First stop band for sound in a laminate of three layers

Longitudinal waves cross an infinite laminate of period 1, obeying −(p u′)′ = λ w u with λ = (2πν)². Its layers have thicknesses d = 0.2, 0.2 and 0.6, moduli p = 10, 50 and 5, and densities w = 2, 12 and 1.5. Bound the frequencies ν₁ and ν₂ at the edges of the first gap.

Bounds are rounded outwards (lower ones down, upper ones up). Percentages come from the printed numbers, and those after “at least” are rounded down.

The edges are the two lowest antiperiodic eigenvalues λⱼ = 1/xⱼ, and by Hadamard's theorem the period's transfer matrix has (2 + tr T)/4 = Π(1 − λxⱼ). A layer with r = d/p, m = wd and φ² = λrm multiplies (u, pu′) by [[cos φ, r sin φ/φ], [−λm sin φ/φ, cos φ]]. The running product T is a power series with exact rational coefficients, shown here cut short and rounded:

through layer | r | m | T₁₁ | T₁₂ | T₂₁ | T₂₂
1 | 0.02 | 0.4 | 1 − 0.004λ + 2.6667×10⁻⁶λ² | 0.02 − 2.6667×10⁻⁵λ | −0.4λ + 0.00053333λ² | 1 − 0.004λ + 2.6667×10⁻⁶λ²
2 | 0.004 | 2.4 | 1 − 0.0104λ + 0.0000304λ² | 0.024 − 0.00014507λ | −2.8λ + 0.015893λ² | 1 − 0.0568λ + 0.00016651λ²
3 | 0.12 | 0.9 | 1 − 0.4004λ + 0.0090332λ² | 0.144 − 0.010417λ | −3.7λ + 0.19265λ² | 1 − 0.1324λ + 0.0042391λ²

The full, unrounded product has
(2 + tr T)/4 ≈ 1 − 0.1332 λ + 0.003318067 λ² − 3.050979×10⁻⁵ λ³ + 1.468687×10⁻⁷ λ⁴ − 4.364662×10⁻¹⁰ λ⁵ + …

The xⱼ are the Green's operator's eigenvalues, all positive, and Newton's identities give its traces sₙ = Σ xⱼⁿ:
s₁ = Σr Σm/4 = 0.144×3.7/4 = 0.1332
s₂ ≈ 0.1332 s₁ − 0.003318067 × 2 ≈ 0.01110611
s₃ ≈ 0.1332 s₂ − 0.003318067 s₁ + 3.050979×10⁻⁵ × 3 ≈ 0.001128897
s₄ ≈ 0.1332 s₃ − 0.003318067 s₂ + 3.050979×10⁻⁵ s₁ − 1.468687×10⁻⁷ × 4 ≈ 0.0001169947
s₅ ≈ 0.1332 s₄ − 0.003318067 s₃ + 3.050979×10⁻⁵ s₂ − 1.468687×10⁻⁷ s₁ + 4.364662×10⁻¹⁰ × 5 ≈ 1.215940×10⁻⁵

Since x₁ ≤ s₁, ν₁ ≥ 0.436 (Lyapunov, Krein). The ratio sₙ/sₙ₋₁ bounds x₁ from below, being a weighted mean of the xⱼ. Likewise the roots of (s₃ − xs₂)(s₅ − xs₄) = (s₄ − xs₃)² are Ritz values, and bound x₁ and x₂ from below. From these s₂ to s₅, x² − 0.118996x + 0.00156129 ≈ 0, so x₁ ≥ 0.10398 and x₂ ≥ 0.0150. Each leaves less of s₅ for the other: x₁⁵ + x₂⁵ ≤ s₅, with x₂ ≤ x₁, gives x₁ ≤ 0.10399 and x₂ ≤ 0.0215. The exact traces confirm all four. Without rounding, in terms of ν = 1/(2π√x), and ending at other traces, against a true gap of about 0.7488 (uncertified, from the roots of 2 + tr T):

last trace | ν₁ | ν₂ | share of the gap proved
1 | ≥ 0.436 | ≥ 0.616 | none
2 | [0.490, 0.552] | ≥ 0.626 | 9.88%
3 | [0.4932, 0.4992] | ≥ 0.768 | 35.9%
4 | [0.49351, 0.49393] | [0.922, 1.688] | 57.2%
5 | [0.493550, 0.493564] | [1.10, 1.30] | 81.0%
6 | [0.4935522, 0.4935527] | [1.199, 1.253] | 94.2%
7 | [0.4935523, 0.4935524] | [1.231, 1.245] | 98.5%
8 | [0.4935523, 0.4935524] | [1.2398, 1.2429] | 99.7%
9 | [0.4935523, 0.4935524] | [1.24174, 1.24243] | 99.9%

Nine traces take 32 ms and forbid 0.4935524 < ν < 1.24174, a band 86% as wide as its central frequency. By their upper bounds, the two edges supply at least 78% and 12% of s₁, and 99% and 0.39% of s₃. The travel time is Σ√(rm) ≈ 0.08944 + 0.09798 + 0.3286, so Bragg's condition gives ν ≈ 0.969, inside the gap.